Error bounds on the quadrupole moment Θ_zz of diphosphorus

Diphosphorus, P₂, has a bond of 1.89 Å along z. Ĥ is the Coulomb Hamiltonian of 10 electrons (20 more are frozen) in 8 orbitals: 4σg² 4σu² 5σg² 2πu⁴ of Hartree–Fock (RHF) in cc-pVTZ, and the 3 virtual combinations closest to the STO-3G space. Its rounded integrals define a finite-basis problem, not the continuum one. Energies are in mEh, with totals counted from E(RHF) = −681.490 Eh. The Fock levels are 4σg −901, 4σu −605, 5σg −406, 2πu −370, 2πg 123 and 5σu 475. Percentages are uncertified weights of vectors in excitations i → a of the RHF determinant (only the largest are listed).

ψ is the lowest of 176 ¹Ag states (in D₂h), and A is the quadrupole moment Θ_zz, ½Σq(3z² − r²) over all charges q, about the centre of nuclear charge (in ea₀²). Operators are projected on these states. Enclose ⟨A⟩ in ψ from the means E, a and standard deviations σ, Δ of Ĥ, A in trial states φ: the normalized Møller–Plesset wavefunctions through a given order. A sharp floor under the second level may be used. Bounds are rounded outwards. Widths are taken from the printed bounds; other table entries, intermediate steps and diagnostics use unrounded values.

As an exception, ratios quoted in the text come from the printed numbers. Bounds on sin θ and the margin after ± are rounded up, and the worst-case cos θ down.

The one-electron matrix of A has the rounded eigenvalues −8.9, −8.59, −2.97 (×2), −0.8, −0.43 (×2), 0.1, and the nuclei and frozen electrons add 31.90. Filling the unrounded ones from either end with 5 pairs gives A₋ = −16.6 ≤ A ≤ A₊ = 22.9. Shell by shell, RHF gives 31.898 (nuclei and frozen electrons) − 2×1.005 (4σg) − 2×6.288 (4σu) − 2×7.485 (5σg) − 4×0.426 (2πu) ≈ 0.64. The determinant's Δ² = 2×3.79² (4σu → 5σu) ≈ 5.36², and its σ² = 319² is 38% 2πu² → 2πg², 27% 5σg 2πu → 2πg 5σu and 12% 4σg 2πu → 2πg 5σu. The second ¹Ag level (96% 2πu² → 2πg²), rounded down, is β = 296. A verified Cholesky factorization of Ĥ − β plus a rank-one term proves that only ψ lies below it (this step needs the whole matrix, and is not timed below).

Write ψ = φ cos θ + χ sin θ, with χ ⊥ φ. Any admixture of levels above β adds to the spread of φ's energy, so (Temple, Eckart) tan θ ≤ σ/(β − E), which for order 1 is 124.4/(296 + 77.3): at worst, sin θ = 0.317 and cos θ = 0.9484. If B ⪰ 0 has mean b in φ, Cauchy–Schwarz gives ⟨B⟩ ≥ ⟨ψ|B|φ⟩²/b ≥ (b cos θ − Δ sin θ)²/b for a positive bracket (Weinhold). Here a = 0.46 and Δ = 5.384. For B = A + 16.6 the bracket is 17.06×0.9484 − 5.384×0.317 = 14.47, so ⟨A⟩ ≥ −16.6 + 14.47²/17.06 ≈ −4.4. For B = 22.9 − A the bracket is 22.44×0.9484 − 5.384×0.317 = 19.58, so ⟨A⟩ ≤ 22.9 − 19.58²/22.44 ≈ 5.9. Without Δ, the bound a ± (A₊ − A₋) sin θ = 0.46 ± 12.5 is 2.4 times as wide.

The same steps for each trial state, with the milliseconds taken to find it, give:
φ | dimension | ms | E | σ | a | Δ | sin θ ≤ | lower | upper
RHF | 1 | <0.1 | 0.0 | 319 | 0.64 | 5.36 | 0.733 | −13.1 | 17.3
order 1 | 30 | <0.1 | −77.3 | 124 | 0.46 | 5.38 | 0.317 | −4.4 | 5.9
order 2 | 137 | 0.1 | −85.6 | 36.5 | 0.54 | 5.44 | 0.0953 | −0.7 | 1.8
order 3 | 176 | 0.2 | −86.6 | 15.9 | 0.54 | 5.45 | 0.0416 | 0.05 | 1.03
order 4 | 176 | 0.2 | −86.8 | 8.22 | 0.53 | 5.46 | 0.0215 | 0.28 | 0.78
order 6 | 176 | 0.3 | −86.9 | 2.38 | 0.52 | 5.46 | 0.00623 | 0.45 | 0.60
order 8 | 176 | 0.4 | −86.9 | 0.718 | 0.518 | 5.47 | 0.00188 | 0.497 | 0.539

The RHF value, 0.6408, is first excluded by order 6, and order 8 proves that correlation in this space lowers ⟨A⟩ by 0.101 to 0.144 ea₀². ⟨A⟩ is positive, as order 3 is the first to prove. The width at order 8 is 34% of 0.124, the distance from RHF's 0.641 to the uncertified true 0.517.

Diagonalization (uncertified) gives E₀ = −86.90 and ⟨A⟩ = 0.5167, and locates the slack. For some of the trial states, the table compares the bound on sin θ that an exact E₀ would allow with the true value, and then shows what the error χ is made of and how much it changes ⟨A⟩:
φ | E − E₀ | Eckart's √((E − E₀)/(β − E₀)) | true sin θ | χ | unsigned cosine of χ and (A − a)φ | linear term, sin 2θ ⟨χ, Aφ⟩ | ⟨A⟩ − a
order 1 | 9.6 | 0.16 | 0.098 | 56% doubles | 0.094 | 0.099 | 0.058
order 2 | 1.3 | 0.060 | 0.047 | 77% doubles | 0.022 | −0.011 | −0.021
order 3 | 0.34 | 0.030 | 0.026 | 83% doubles | 0.060 | −0.017 | −0.020
order 4 | 0.10 | 0.017 | 0.015 | 85% doubles | 0.076 | −0.012 | −0.013
order 6 | 0.0093 | 0.0050 | 0.0045 | 85% doubles | 0.10 | −0.0052 | −0.0053

At order 2, the bound on sin θ is 2.0 times the truth: it allows for an error only 383 above E₀, while the root-mean-square excitation is 774. For order 2, (A − a)φ is 88% singles and χ mainly doubles, and taking the two as parallel overstates the linear term 45-fold.

With order 8's sin θ ≤ 0.00188, other observables are bounded too:
observable | range | RHF | a | Δ | lower | upper
P–P midpoint density, the density of all electrons halfway between those nuclei (in a₀⁻³) | [0, 0.183] | 0.1826 | 0.18081 | 0.0143 | 0.18075 | 0.18086
number of promoted electrons, the total occupation of the orbitals that RHF leaves empty | [0, 6] | 0 | 0.1726 | 0.587 | 0.1704 | 0.1749

Varying P–P, with new orbitals, order 8 gives:
P–P | β − E | σ | sin θ ≤ | range | a | Δ | lower | upper
1.60 Å | 551 | 0.291 | 0.000528 | [−17, 18.9] | −1.260 | 4.84 | −1.265 | −1.254
1.89 Å | 383 | 0.718 | 0.00188 | [−16.6, 22.9] | 0.518 | 5.47 | 0.497 | 0.539
2.20 Å | 262 | 1.77 | 0.00675 | [−16.7, 26.8] | 2.04 | 6.29 | 1.95 | 2.13
2.60 Å | 170 | 15.2 | 0.0892 | [−18.5, 31] | 3.3 | 7.43 | 1.8 | 4.9
3.00 Å | 95 | 277 | 0.946 | [−21.1, 34.4] | 4.0 | 8.54 | A₋ | 34.3

So ⟨A⟩ rises at each step up to 2.20 Å, and it has opposite signs at 1.60 Å and 1.89 Å.